Free energy of a five-colour vertex model on the square lattice

Each edge of the infinite square lattice has one of the colours a, b, c, d, e. Counting the distinct colours on its four edges, a vertex has Boltzmann weight 2 with one colour; 1 with two colours or three colours; and is otherwise forbidden. Bound κ = lim Z^(1/N), where Z sums these weights on a rectangle of N vertices, with the outgoing edges free. The free energy per vertex is −kT ln κ.

Bounds are rounded outwards (lower ones down, upper ones up), and the gaps between them come from the printed numbers.

Let λₙ and μₙ be the growth factors of Z per row on an open strip and on a cylinder, with rows of n vertices. Building Z column by column instead uses a matrix S that is symmetric, because the weights are mirror symmetric. Rayleigh's principle for S, with half of a strip as trial vector, gives κ^(n−m) ≥ λₙ/λₘ for even m < n, and tr Sⁿ gives κⁿ ≤ μₙ for even n (Calkin–Wilf).

Each growth factor is the top eigenvalue of a transfer matrix T, in which a row stands for the n edges that lead to the next. Rows equivalent under spatial symmetry or any permutation of the states form one class. Entry (i, j) sums the weights of all rows of class j that can follow one of class i. Rows that are forbidden, or that nothing can follow, are left out.

With no vertices a row is one free edge, so λ₀ = 5.
Strip of 1, on a alone: λ₁ = 102.
Strip of 2, on aa, ab: T = [444 1676; 419 1652], so λ₂ = 1048 + 2√266765 ≈ 2081.0.
Cylinder of 2, joined both ways round, on aa, ab: T = [104 340; 85 334], so μ₂ = 219 + 5√1685 ≈ 424.24.
Strip of 3, on aaa, aab, aba, abc: T = [1940 14504 7044 20544; 1813 14108 6788 20343; 1761 13576 6840 19944; 1712 13562 6648 20101] maps (44, 43, 42, 42) to (1867728, 1825918, 1786180, 1781952), so 1781952/42 ≤ λ₃ ≤ 1786180/42. Numerically, λ₃ ≈ 42456.
Cylinder of 3, on aaa, aab, abc: T = [404 4452 4128; 371 4204 4026; 344 4026 3990] maps (43, 41, 40) to (365024, 349357, 339458), so 339458/40 ≤ μ₃ ≤ 349357/41. Numerically, μ₃ ≈ 8503.5.

Each eigenvalue lies between a Rayleigh quotient and the largest ratio (Tv)ᵢ/vᵢ of a positive vector (Collatz–Wielandt), and what follows uses those enclosures unrounded, or the exact values. The table takes the best m, and gives the least gap so far in ln κ over the estimated entropy, Δ ≈ 3.00 per vertex. The times at n = 3 and 5 include finding μₙ.
n | m | κ ≥ | κ ≤ | gap/Δ | time
1 | 0 | 20.4000 | – | – | <0.01 s
2 | 0 | 20.4009 | 20.5972 | 0.32% | <0.01 s
3 | 2 | 20.4018 | – | 0.32% | 0.02 s
4 | 2 | 20.40183 | 20.40233 | 0.00082% | 0.08 s
5 | 4 | 20.40183 | – | 0.00082% | 0.5 s
6 | 4 | 20.4018361 | 20.4018379 | 2.9×10⁻⁶% | 3 s
7 | 6 | 20.4018361 | – | 2.9×10⁻⁶% | 3 s
8 | 6 | 20.4018361873 | 20.4018361942 | 1.1×10⁻⁸% | 79 s

Altogether 3.01562490598 ≤ ln κ ≤ 3.01562490632. With all weights raised to the powers 1 ∓ 0.00005, μ₈ gives κ ≤ 20.4018222626 and κ ≤ 20.4018501263. As ln κ is convex in that power, chords to κ ≥ 20.4018361873 bound its slope, the mean log weight per vertex: 0.013650 ≤ ⟨ln w⟩ ≤ 0.013665. So the entropy has 3.001959 ≤ ln κ − ⟨ln w⟩ ≤ 3.001975.